An electron in a disc with a magnetic field and a flux line: hypervirial bounds

In effective atomic units, H = ½(−i∇ + A)² acts in the 2D continuum region r < 1, with ψ = 0 at r = 1. The vector potential A_φ = 4r + 0.5/r describes a uniform field B = 8 and a line of 0.5 flux quanta at the centre. States go as e^(imφ). The wave function is regular at r = 0. Use moments of the density to locate E, the lowest level with m = 0, and its force on the wall at r = R = 1, meaning −∂E/∂R at fixed potential. Levels are counted within that sector.

Bounds, including intermediate ones, are rounded outwards (lower ones down, upper ones up), and the e at which the search starts is rounded down. Gaps come from the printed numbers.

Here ½(m/r + A_φ)² = 0.125/r² + 2 + 8r², so the kinetic energy has angular momentum 1/2. With r = x and e = 2E, u = √r × (radial function) obeys −u″ + Qu = eu, where Q = 4 + 16x². Let ∫u² dx = 1 and w = u′(1)². For g(0) = 0, the commutator with g∂ + ∂g gives ⟨Dg⟩ = g(1)w, where Dg = ½g‴ + 2(e − Q)g′ − Q′g. So
  g = x: w = 2e − 8 − 64⟨x²⟩
  g = x²: w = 4e⟨x⟩ − 16⟨x⟩ − 96⟨x³⟩
  g = x³: w = 6e⟨x²⟩ + 3 − 24⟨x²⟩ − 128⟨x⁴⟩
  g = x⁴: w = 8e⟨x³⟩ + 12⟨x⟩ − 32⟨x³⟩ − 160⟨x⁵⟩
  g = x⁵: w = 10e⟨x⁴⟩ + 30⟨x²⟩ − 40⟨x⁴⟩ − 192⟨x⁶⟩
  g = x⁶: w = 12e⟨x⁵⟩ + 60⟨x³⟩ − 48⟨x⁵⟩ − 224⟨x⁷⟩
  g = x⁷: w = 14e⟨x⁶⟩ + 105⟨x⁴⟩ − 56⟨x⁶⟩ − 256⟨x⁸⟩
If Dg > 0 inside and g(1) ≤ 0, the two sides have opposite signs, so no level has that e. Dg is linear in e, so checking two energies excludes all between. The windows below are placed knowing the levels, from local-energy bounds.

Since 2 + 8r² ≥ 2, and the lowest level without it is at least 4.934, E ≥ 6.934. The search therefore starts at e = 13.

g = x − 3x² − 4x³ + 18x⁴ − 18x⁵ + 6x⁶ has g(1) = 0 and
  Dg = e(2 − 12x − 24x² + 144x³ − 180x⁴ + 72x⁵) − 20 + 264x − 508x² + 72x³ + 1232x⁴ − 3168x⁵ + 3456x⁶ − 1344x⁷.
At e = 13 that is 6 + 108x − 820x² + 1944x³ − 1108x⁴ − 2232x⁵ + 3456x⁶ − 1344x⁷, which stays above 1.2 on 0 < x < 1, coming closest near x = 0.73.
At e = 15 that is 10 + 84x − 868x² + 2232x³ − 1468x⁴ − 2088x⁵ + 3456x⁶ − 1344x⁷, which stays above 0.36 on 0 < x < 1, coming closest near x = 0.45.
This excludes 13 ≤ e ≤ 15.

g = 3x − x² − 20x³ + 80x⁵ − 97x⁶ + 35x⁷ has g(1) = 0 and
  Dg = e(6 − 4x − 120x² + 800x⁴ − 1164x⁵ + 490x⁶) − 84 + 16x + 2688x² − 5724x³ + 3035x⁴ + 4656x⁵ − 17320x⁶ + 21728x⁷ − 8960x⁸.
At e = 15 that is 6 − 44x + 888x² − 5724x³ + 15035x⁴ − 12804x⁵ − 9970x⁶ + 21728x⁷ − 8960x⁸, which stays above 4.5 on 0 < x < 1, coming closest near x = 0.72.
At e = 16.5 that is 15 − 50x + 708x² − 5724x³ + 16235x⁴ − 14550x⁵ − 9235x⁶ + 21728x⁷ − 8960x⁸, which stays above 0.46 on 0 < x < 1, coming closest near x = 0.40.
This excludes 15 ≤ e ≤ 16.5.

g = x − 25x² + 72x³ − 188x⁵ + 206x⁶ − 66x⁷ has g(1) = 0 and
  Dg = e(2 − 100x + 432x² − 1880x⁴ + 2472x⁵ − 924x⁶) + 208 + 400x − 7432x² + 14760x³ − 8626x⁴ − 9888x⁵ + 39792x⁶ − 46144x⁷ + 16896x⁸.
At e = 27 that is 262 − 2300x + 4232x² + 14760x³ − 59386x⁴ + 56856x⁵ + 14844x⁶ − 46144x⁷ + 16896x⁸, which stays above 0.41 on 0 < x < 1, coming closest near x = 0.64.
At e = 30 that is 268 − 2600x + 5528x² + 14760x³ − 65026x⁴ + 64272x⁵ + 12072x⁶ − 46144x⁷ + 16896x⁸, which stays above 1.7 on 0 < x < 1, coming closest near x = 0.23.
This excludes 27 ≤ e ≤ 30.

Local-energy bounds show that the lowest level is the only one between e = 16.5 and 27, with the next Δ ≈ 30.6 higher. For each degree of g, linear programs extend chains of excluded windows inwards from those two values until the steps become small, each aimed part of the way to the known level and checked exactly. On what is left, any g with g(1) = 1 puts w between the extremes of Dg.
degree | new windows | e ≥ | e ≤ | gap/Δ | w ≥ | w ≤ | seconds
4 | 0 | 16 | 27 | 0.36 | 0 | 28 | 0.05
6 | 3 | 16.5 | 22.1 | 0.18 | 9.9 | 18.3 | 0.1
8 | 11 | 17.89 | 18.38 | 0.016 | 11.94 | 12.67 | 0.3
10 | 12 | 18.098 | 18.139 | 0.0013 | 12.260 | 12.313 | 0.3
12 | 11 | 18.1167 | 18.1200 | 1.1e-4 | 12.2835 | 12.2884 | 0.4
14 | 12 | 18.11843 | 18.11867 | 7.8e-6 | 12.28611 | 12.28644 | 0.6
The best of these give 9.05921 ≤ E ≤ 9.05934, and the force w/(2R³) = w/2 lies between 6.14305 and 6.14322.

The eigenfunction has e ≈ 18.12, ⟨x⟩ ≈ 0.4665 and ⟨x²⟩ ≈ 0.2492 (uncertified), so the first relation reads w ≈ 36.24 − 8.00 − 15.95 ≈ 12.3.